Two qubits with XY exchange, and one mode with anisotropic coupling

With Pauli matrices X, Y, Z and an untruncated oscillator a, in units of a's quantum,
H = 0.5Z₁ + Z₂ + X₁X₂ + Y₁Y₂ + a†a + [(0.6X₂ + 0.3iY₂)a† + h.c.].
Bound the ground energy E from below, by sums of squares and by constraints on the ground state's moments.

Bounds are rounded outwards (lower ones down, upper ones up). Gaps and percentages come from the printed numbers.

H is real and commutes with Z₁Z₂(−1)^(a†a). A Ritz state with up to 6 quanta gives E ≤ −2.20313130, which is S ≈ 0.142 below the uncoupled level at −2.0616. Dropping the square A†A with A = 0.6X₂ + 0.3iY₂ + a leaves −0.45 + 0.5Z₁ + 1.36Z₂ + X₁X₂ + Y₁Y₂, so E ≥ −2.6271, a gap of 3.0 S.

Any other squares A†A may be dropped too, if what remains acts on the qubits alone. Letting A combine a, a† and qubit operators of the same symmetry gives −2.2112, closing 98% of that gap. Further terms in A, the best pair first, with the runners-up in brackets:
Z₁Z₂a and Z₁Z₂a†: −2.20411, 99.8% closed (in their place, the pair with Y₁Y₂a would reach about −2.20416 and that with Z₂a −2.20926).

Pruned and rounded, such a certificate is H = R + Σ Qᵢⱼvᵢ†vⱼ, with Q positive semidefinite and given by its lower triangle:
v = (X₂, iY₂, X₁Z₂, iY₁Z₂, a, a†),
Q = [0.716; −0.491, 0.536; −0.329, 0.418, 0.339; 0.501, −0.378, −0.263, 0.366; 0.373, 0.089, 0.158, 0.174, 0.907; 0.227, −0.211, −0.158, 0.174, 0, 0.093].
Expanding reproduces H's terms with oscillators, here up to adjoints:
X₂a: 0.373 + 0.227 = 0.6
iY₂a: −0.089 − 0.211 = −0.3
a†a: 0.907 + 0.093 = 1
X₁Z₂a: 0.158 − 0.158 = 0
iY₁Z₂a: −0.174 + 0.174 = 0
What remains is R = −2.05 − 0.026Z₁ + 0.018Z₂ + 0.164X₁X₂ − 0.002Y₁Y₂, whose lowest eigenvalue gives E ≥ −2.218. This short version closes 96% of the first gap.

Allowing every A that is linear in the oscillator is the same as minimizing ⟨H⟩ over moments of degree 2 with all ⟨A†A⟩ ≥ 0, and gives −2.20313135. An eigenstate also has ⟨[H, O]⟩ = 0.
A ground state has ⟨O†[H, O]⟩ ≥ 0 as well, since O cannot lower its energy. One case limits the fourth moment:
O = a²: ⟨1.2X₂a†²a + 0.6iY₂a†²a + 2a†²a²⟩ ≤ 0.

In the table O runs over the products whose commutator fits the degree, and ⟨Oᵢ†[H, Oⱼ]⟩ is a positive matrix.
constraints | moments | lower bound | gap/S | time
degree 2: squares | 27 | −2.20313135 | 3.5e-7 | 20 ms
and [H, O] | 27 | −2.20313133 | 2.1e-7 | 20 ms
and O†[H, O] | 27 | −2.20313133 | 2.1e-7 | 50 ms
degree 4: squares alone | 65 | −2.20313135 | 3.5e-7 | 30 ms
and O†[H, O] for O = a² | 65 | −2.20313133 | 2.1e-7 | 40 ms
and [H, O] | 65 | −2.20313132 | 1.4e-7 | 50 ms
and O†[H, O] | 65 | −2.20313132 | 1.4e-7 | 0.1 s
Squares of degree 4 alone gain nothing, as their quartic terms cannot cancel. The solver's residuals are bounded with the ground state's ‖aᵏψ‖ ≤ 0.9ᵏ, which follows from taking those powers for O. Maximizing ⟨H⟩ under the last row's constraints gives E ≤ −2.2031313 with no trial state.

With ⟨H⟩ held below the Ritz bound, the sixth row encloses these moments of the equal mixture of ground states:
moment | first row's optimum (uncertified) | proved
⟨Z₁⟩ | 0.248 | [0.2482, 0.2483]
⟨Z₂⟩ | −0.250 | [−0.2496, −0.2495]
⟨X₁X₂⟩ | −0.966 | [−0.9662, −0.9661]
⟨Y₁Y₂⟩ | −0.870 | [−0.8701, −0.8700]
⟨X₂a⟩ | −0.242 | [−0.2418, −0.2417]
⟨iY₂a⟩ | 0.029 | [0.0289, 0.0290]
⟨a²⟩ | 0.136 | [0.1363, 0.1364]
⟨a†a⟩ | 0.066 | [0.0660, 0.0661]